Temple and Schur bounds for Cu₂Mn₂ as an open chain of 4

Sites 1, 4 are Cu²⁺ (s = 1/2); sites 2, 3 are Mn²⁺ (s = 5/2). H = Σ J Sᵢ·Sⱼ over 3 bonds (model values, cm⁻¹):
J = 20 on 3–4
J = 15 on 1–2
J = 8 on 2–3
Bound E(S), the lowest energy of total spin S, and find the ground state's spin.

Bounds are rounded outwards (lower ones down, upper ones up), and the squared elements w and the terms of Schur's sum are rounded up. Errors and differences come from the printed numbers.

With S(…) summing spins, H is H₀ = 20 S₃·S₄ + 8 S(1,3,4)·S₂ plus V = 7 S₁·S₂ − 8 S₂·S₄. If S(3,4) and S(1,3,4) have spins a and b, H₀ has Kambe's levels ε = 10 a(a+1) − 4 b(b+1) + 4 S(S+1) − 130. Piece by piece,
  7 S₁·S₂ ≥ −7×(1/2)×(5/2 + 1) = −12.25
  −8 S₂·S₄ ≥ −8×(5/2)×(1/2) = −10
So V ≥ −12.25 − 10 = −22.25.

By Weyl, a sector's nth level is at least its nth ε − 22.25; ρ is this bound for n = 2. Its first Kambe state has ⟨H⟩ = η ≥ E, where each bond of V adds J × projection factors × the dot product of the groups it joins. V's squared elements w to other states follow from 6j symbols, and only nonzero ones are listed. Temple gives E ≥ η − Σw/(ρ − η) if η < ρ. The Schur complement gives E ≥ L if L < ρ and Σ w/(ε − 22.25 − L) ≤ η − L.

S = 1, 4 multiplets: (a, b) = (2, 5/2) at ε = −97, (2, 3/2) at −77, (3, 7/2) at −65, (3, 5/2) at −37.
  η = −97 + 7×(1/5)×(−31/4) − 8×(−2/15)×(−31/4) = −6967/60, between −116.117 and −116.116, and ρ = −99.25.
  To (2, 3/2) at −77: w = (6×7 − 8)²×7/450 < 17.99
  To (3, 7/2) at −65: w = 8²×25/63 < 25.4
  To (3, 5/2) at −37: w = 8²×961/5040 < 12.21
  Temple: E ≥ −116.117 − 55.6/16.866 ≥ −119.42, worse than Weyl's −119.25.
  Schur: L = −118.11 works, as 17.99/18.86 + 25.4/30.86 + 12.21/58.86 ≤ 0.954 + 0.824 + 0.208 = 1.986 ≤ 1.993.

S = 0, 2 multiplets: (a, b) = (2, 5/2) at ε = −105, (3, 5/2) at −45.
  η = −105 + 7×(1/5)×(−35/4) − 8×(−2/15)×(−35/4) = −1519/12, between −126.584 and −126.583, and ρ = −67.25.
  To (3, 5/2) at −45: w = 8²×35/144 < 15.56
  Temple: E ≥ −126.584 − 15.56/59.333 ≥ −126.85.
  Schur: L = −126.85 works, as 15.56/59.6 ≤ 0.262 ≤ 0.266.

Diagonalization certifies −117.265 ≤ E(1) ≤ −117.264. Errors from that upper end, relative to η − E ≈ −116.116 + 117.264 = 1.148, with Schur and Ritz keeping the lowest Kambe states exactly:
  Weyl: ≥ −119.25 (173%)
  Temple: ≥ −119.42 (188%)
  1 state: ≥ −118.11 (74%), ≤ −116.116 (100%)
  2 states: ≥ −117.70 (38%), ≤ −116.58 (60%)
  3 states: ≥ −117.43 (14%), ≤ −117.05 (19%)
Second-order perturbation theory, −116.116 − 17.99/20 − 25.4/32 − 12.21/60 ≈ −118.01, is too low by 65% of η − E.

For other spins Weyl gives E(2) ≥ −103.25 from (2, 5/2), E(3) ≥ −79.25 from (2, 5/2), E(4) ≥ −47.25 from (2, 5/2), and no less for the rest. So S = 0 is lowest, by between −117.265 + 126.583 = 9.318 and −117.264 + 126.85 = 9.586 cm⁻¹.